The transverse-field Ising model on a polyhedron of 8 triangles and 10 quadrilaterals, at Γ = 1.5

With Pauli matrices on 16 sites, H = C − Γ Σ Xᵢ and C = Σ J ZᵢZⱼ over 32 bonds:
J = 1 on the path 1–2–…–16, 1–5, 1–7, 2–8, 2–11, 3–5, 3–11, 4–12, 4–16, 5–16, 6–15, 7–9, 7–14, 8–11, 9–14, 10–13, 13–15, 13–16
Bound the lowest energy E₀.

Bounds are rounded outwards (lower ones down, upper ones up), and the values g(b) are rounded down before they are summed. Errors come from the printed bounds.

C is least, −24, in 2 configurations, such as {2,4,5,7,9,11,13,15} down, which frustrates 2–11, 4–5, 7–9, 13–15. So −24 − 16×1.5 = −48 ≤ E₀ ≤ −24. Give each site half of its bonds' energy, of size at most ½Σ|J|. Xᵢ anticommutes with that, so E₀ ≥ −4×√(1.5² + 1.5²) − 8×√(1.5² + 2²) − 4×√(1.5² + 2.5²) ≥ −40.148. That ignores frustration. Sharing out only 0.85C, and bounding the rest by C's minimum, E₀ ≥ −0.15×24 − 4×√(1.5² + 1.275²) − 8×√(1.5² + 1.7²) − 4×√(1.5² + 2.125²) ≥ −40.017.

No off-diagonal element is positive, so E₀ ≥ min Hψ/ψ over configurations, for any ψ > 0 (Barta). Take ψ = r^(C/2) with r = 0.776. If flipping site i raises C by 2bᵢ, then Hψ/ψ = Σ g(bᵢ) with g(b) = −b/2 − 1.5×0.776ᵇ, which is at least −2.923 at b = 5, −2.544 at 4, −2.201 at 3, −1.904 at 2, −1.664 at 1, −1.5 at 0, −1.433 at −1, −1.491 at −2, −1.711 at −3, −2.137 at −4, −2.831 at −5. The worst configuration at 7 of the 26 values of C:
C | configurations | down spins of the worst | Hψ/ψ
−24 | 2 | {2,4,5,7,9,11,13,15} | 4g(4) + 8g(3) + 4g(2) ≥ −35.4
−20 | 8 | {2,4,5,7,9,11,13} | g(5) + 2g(4) + 6g(3) + 5g(2) + g(1) + g(−2) ≥ −33.892
−18 | 24 | {1,2,4,5,7,9,11,13,15} | 4g(4) + 5g(3) + 3g(2) + 2g(1) + g(0) + g(−3) ≥ −33.432
−6 | 5736 | {2,4,5,7,11} | g(5) + g(4) + 3g(3) + 3g(2) + 2g(1) + g(0) + g(−1) + 2g(−2) + g(−4) + g(−5) ≥ −31.993
4 | 6632 | {2,4,5,11} | g(4) + 2g(3) + 2g(2) + 2g(1) + 2g(0) + 2g(−1) + 3g(−4) + 2g(−5) ≥ −32.021
12 | 1048 | {5,7} | 2g(5) + 2g(1) + 6g(−2) + 2g(−3) + 2g(−4) + 2g(−5) ≥ −31.478
32 | 2 | {} | 4g(−3) + 8g(−4) + 4g(−5) ≥ −35.264
The other 19 values of C give at least −33.111, so Barta's bound is E₀ ≥ −35.4.

The eigenvector certifies −30.54725 ≤ E₀ ≤ −30.54724. It has mean X ≈ 0.57, and weight ≈ 0.24 on the 2 minima of C. Optimized Barta and Rayleigh bounds, with sizes counted after symmetry, and errors from that upper end relative to the 6.54724 that it gains below −24:
  log ψ ∝ C (1 parameter, 0.1 s): −35.382 (74%) and −29.391 (18%)
  a weight per bond (5 parameters, 0.1 s): −33.899 (51%) and −29.794 (12%)
  + ZᵢZⱼ at distance 2 (15 parameters, 0.3 s): −31.483 (14%) and −30.377 (2.6%)
  + all ZᵢZⱼ (23 parameters, 0.2 s): −31.214 (10%) and −30.433 (1.7%)
  + any function of each bᵢ (31 parameters, 0.7 s): −30.948 (6.1%) and −30.485 (0.95%)
Minimizing ⟨H⟩ subject only to ⟨O†O⟩ ≥ 0 needs no enumeration. It gives −31.373 (13%; 73 moments) with O spanned by 1 and single Paulis, −31.373 (13%; 189 moments, 0.1 s) with bond ZZ too and −30.675 (2.0%; 1507 moments, 4 s) with all bond strings.

The two simple lower bounds at other fields, each retuned, with wC shared out among the sites and the rest bounded by C's minimum:
Γ | w | anticommutation ≥ | r | Barta ≥ | E₀ ≤
0.25 | 0.15 | −26.68 | 0.53 | −24.66 | −24.17
1 | 0.55 | −34.68 | 0.7175 | −30.08 | −26.85
3 | 1 | −57.89 | 0.863 | −55.02 | −50.56
10 | 1 | −163.27 | 0.9526 | −162.42 | −160.77